One electron on the bare nuclei of C₅H₃N (SMILES C#C/C=C/C#N)

The 9 nuclei of C₅H₃N are fixed by this idealized Z-matrix, in bohr and degrees:
C1
C2 C1 2.25
C3 C2 2.7 C1 180
C4 C3 2.55 C2 121
C5 C4 2.7 C3 122 C2 180
N6 C5 2.2 C4 180
H7 C1 2 C2 180
H8 C3 2.05 C2 118 C4 180
H9 C4 2.05 C3 121 C2 0
One nonrelativistic electron in ℝ³ has H = −½Δ − Σ Zᵢ/rᵢ in atomic units. We enclose the deepest levels of this ion, C₅H₃N³⁹⁺.

Bounds are rounded outwards (lower ones down, upper ones up). Percentages come from the printed numbers.

Near a nucleus Z, the other 8 attract by Φ + U₁ + U₂ + …, where the multipole Uₗ has the angular mean square (Mₗrˡ)²/(2l+1), so M₁ is the field. Its 1s level should be near e = −Z²/2 − Φ. Distances are shown rounded, but all sums use them unrounded.
C1: Φ = 6/2.25 + 6/4.95 + 6/6.63 + 6/9.24 + 7/11.4 + 1/2 + 1/6.18 + 1/6.64 ≈ 6.860, so e ≈ −24.860. The fields, 1.2 from C2, 0.25 from H7, 0.24 from C3, 0.14 from C4 and 4 more, combine to M₁ = 1.48; M₂ = 0.735 and M₃ = 0.185.
C2: Φ = 6/2.25 + 6/2.7 + 6/4.57 + 6/7.07 + 7/9.20 + 1/4.25 + 1/4.09 + 1/5.03 ≈ 8.490, so e ≈ −26.490. The fields, 1.2 from C1, 0.82 from C3, 0.29 from C4, 0.12 from C5 and 4 more, combine to M₁ = 0.227; M₂ = 0.921 and M₃ = 0.116.
C3: Φ = 6/4.95 + 6/2.7 + 6/2.55 + 6/4.59 + 7/6.61 + 1/6.95 + 1/2.05 + 1/4.01 ≈ 9.033, so e ≈ −27.033. The fields, 0.92 from C4, 0.82 from C2, 0.28 from C5, 0.24 from C1 and 4 more, combine to M₁ = 0.842; M₂ = 0.551 and M₃ = 0.259.
C4: Φ = 6/6.63 + 6/4.57 + 6/2.55 + 6/2.7 + 7/4.9 + 1/8.55 + 1/4.01 + 1/2.05 ≈ 9.075, so e ≈ −27.075. The fields, 0.92 from C3, 0.82 from C5, 0.29 from N6, 0.29 from C2 and 4 more, combine to M₁ = 0.819; M₂ = 0.559 and M₃ = 0.259.
C5: Φ = 6/9.24 + 6/7.07 + 6/4.59 + 6/2.7 + 7/2.2 + 1/11.2 + 1/5.06 + 1/4.06 ≈ 8.741, so e ≈ −26.741. The fields, 1.4 from N6, 0.82 from C4, 0.28 from C3, 0.12 from C2 and 4 more, combine to M₁ = 0.217; M₂ = 1.04 and M₃ = 0.177.
N6: Φ = 6/11.4 + 6/9.20 + 6/6.61 + 6/4.9 + 6/2.2 + 1/13.4 + 1/6.65 + 1/6.11 ≈ 6.427, so e ≈ −30.927. The fields, 1.2 from C5, 0.25 from C4, 0.14 from C3, 0.071 from C2 and 4 more, combine to M₁ = 1.78; M₂ = 0.649 and M₃ = 0.270.

Cutting space into disjoint balls and their exterior, with Neumann conditions, lowers every level. For a nucleus alone in a ball of radius d, the slopes of hydrogen's regular s and p solutions at Zd give floors, in units of Z²: N (d = 0.8) has its first two levels above −0.503×49 and −0.181×49; C (d = 0.9) has its first two levels above −0.504×36 and −0.183×36; H (d = 0.6) has no level under −2.557. In C4's ball the others attract by at most Σ Z/(distance − 0.9) ≈ 6/5.73 + 6/3.67 + 6/1.65 + 6/1.8 + 7/4 + 1/7.65 + 1/3.11 + 1/1.15, which rounds up to 12.8. The exterior's potential is harmonic, so it is lowest on some ball's surface. For each ball, here are that attraction, the floors under its first two levels, and the floor under the potential on its surface.
ball | others | first | second | surface
C1 | 9.7 | −27.9 | −16.3 | −16.4
C2 | 12.1 | −30.3 | −18.7 | −18.8
C3, C5 | 12.7 | −30.9 | −19.3 | −19.4
C4 | 12.8 | −31.0 | −19.4 | −19.5
N6 | 8.6 | −33.3 | −17.5 | −17.4
H8 (the worst H) | 11.6 | −14.2 | – | −13.3
So at most 6 levels lie under ρ = −19.5, set by C4's surface, and the ground energy is at least −33.3, against −800 for the united atom.

With that count, Temple's lower bound lies about σ²/(−19.5 − e) under the energy of a trial function with variance σ². A plain 1s has σ² ≈ M₁²/Z² + 9M₂²/2Z⁴ + 45M₃²/Z⁶. The factor 1 + Σ Uₗ(1/(lZ²) + r/((l+1)Z)), over l ≤ L, cancels those multipoles and gains about 9M₁²/4Z⁴ + 15M₂²/2Z⁶ + 525M₃²/8Z⁸.
C1: σ² ≈ 1.48²/36 + 0.735²/288 + 0.185²/1037 ≈ 0.063, and with every remainder bounded it is at most 0.063, costing 0.063/5.36 = 0.012. Polarizing gains 0.0038 + 8.7×10⁻⁵ + 1.3×10⁻⁶, and leaves σ² ≤ 0.0028, 0.00028, 0.00021 for L = 1, 2, 3.
C2: σ² ≈ 0.227²/36 + 0.921²/288 + 0.116²/1037 ≈ 0.0044, and with every remainder bounded it is at most 0.0046, costing 0.0046/6.99 = 0.00066. Polarizing gains 8.9×10⁻⁵ + 0.00014 + 5.3×10⁻⁷, and leaves σ² ≤ 0.0031, 4.3×10⁻⁵, 2.9×10⁻⁵ for L = 1, 2, 3.
C3: σ² ≈ 0.842²/36 + 0.551²/288 + 0.259²/1037 ≈ 0.021, and with every remainder bounded it is at most 0.021, costing 0.021/7.53 = 0.0028. Polarizing gains 0.0012 + 4.9×10⁻⁵ + 2.6×10⁻⁶, and leaves σ² ≤ 0.0013, 0.00012, 2.5×10⁻⁵ for L = 1, 2, 3.
C4: σ² ≈ 0.819²/36 + 0.559²/288 + 0.259²/1037 ≈ 0.020, and with every remainder bounded it is at most 0.020, costing 0.020/7.58 = 0.0026. Polarizing gains 0.0012 + 5.0×10⁻⁵ + 2.6×10⁻⁶, and leaves σ² ≤ 0.0013, 0.00011, 2.4×10⁻⁵ for L = 1, 2, 3.
C5: σ² ≈ 0.217²/36 + 1.04²/288 + 0.177²/1037 ≈ 0.0051, and with every remainder bounded it is at most 0.0053, costing 0.0053/7.24 = 0.00073. Polarizing gains 8.2×10⁻⁵ + 0.00017 + 1.2×10⁻⁶, and leaves σ² ≤ 0.0040, 8.9×10⁻⁵, 4.8×10⁻⁵ for L = 1, 2, 3.
N6: σ² ≈ 1.78²/49 + 0.649²/534 + 0.270²/2614 ≈ 0.065, and with every remainder bounded it is at most 0.066, costing 0.066/11.4 = 0.0058. Polarizing gains 0.0030 + 2.7×10⁻⁵ + 8.3×10⁻⁷, and leaves σ² ≤ 0.0013, 0.00013, 8.6×10⁻⁵ for L = 1, 2, 3.

Lehmann's method treats the 6 functions together: if (H−λ)(H−ρ) is negative on the span of m of them, m levels lie between λ and ρ. Terms between sites are bounded by Cauchy–Schwarz. This and Ritz's upper bounds take 0.7 s of interval arithmetic. The table has each level's enclosure without polarization, its widths before rounding as L grows, and the best enclosure.
level | near | L=0 | widths at L=1, 2, 3 | best | width/Φ
1 | N6 | [−30.9326, −30.9268] | 0.0001, 1×10⁻⁵, 7×10⁻⁶ | [−30.929840, −30.929832] | 0.0001%
2 | C4 | [−27.0779, −27.0752] | 0.0002, 4×10⁻⁵, 3×10⁻⁵ | [−27.07647, −27.07643] | 0.0004%
3 | C3 | [−27.0359, −27.0330] | 0.0002, 4×10⁻⁵, 3×10⁻⁵ | [−27.03433, −27.03430] | 0.0003%
4 | C5 | [−26.74186, −26.74111] | 0.0006, 2×10⁻⁵, 1×10⁻⁵ | [−26.74139, −26.74137] | 0.0002%
5 | C2 | [−26.49064, −26.48998] | 0.0004, 1×10⁻⁵, 8×10⁻⁶ | [−26.490218, −26.490210] | 9×10⁻⁵%
6 | C1 | [−24.872, −24.859] | 0.0005, 6×10⁻⁵, 4×10⁻⁵ | [−24.86365, −24.86359] | 0.0009%

The C levels spread over at least 2.21, from C4 up to C1. To more digits C1's e is in [−24.8596891, −24.8596890], so level 6 lies between 0.00390 and 0.00397 below it. The balls' −33.3 was 7.7% too low.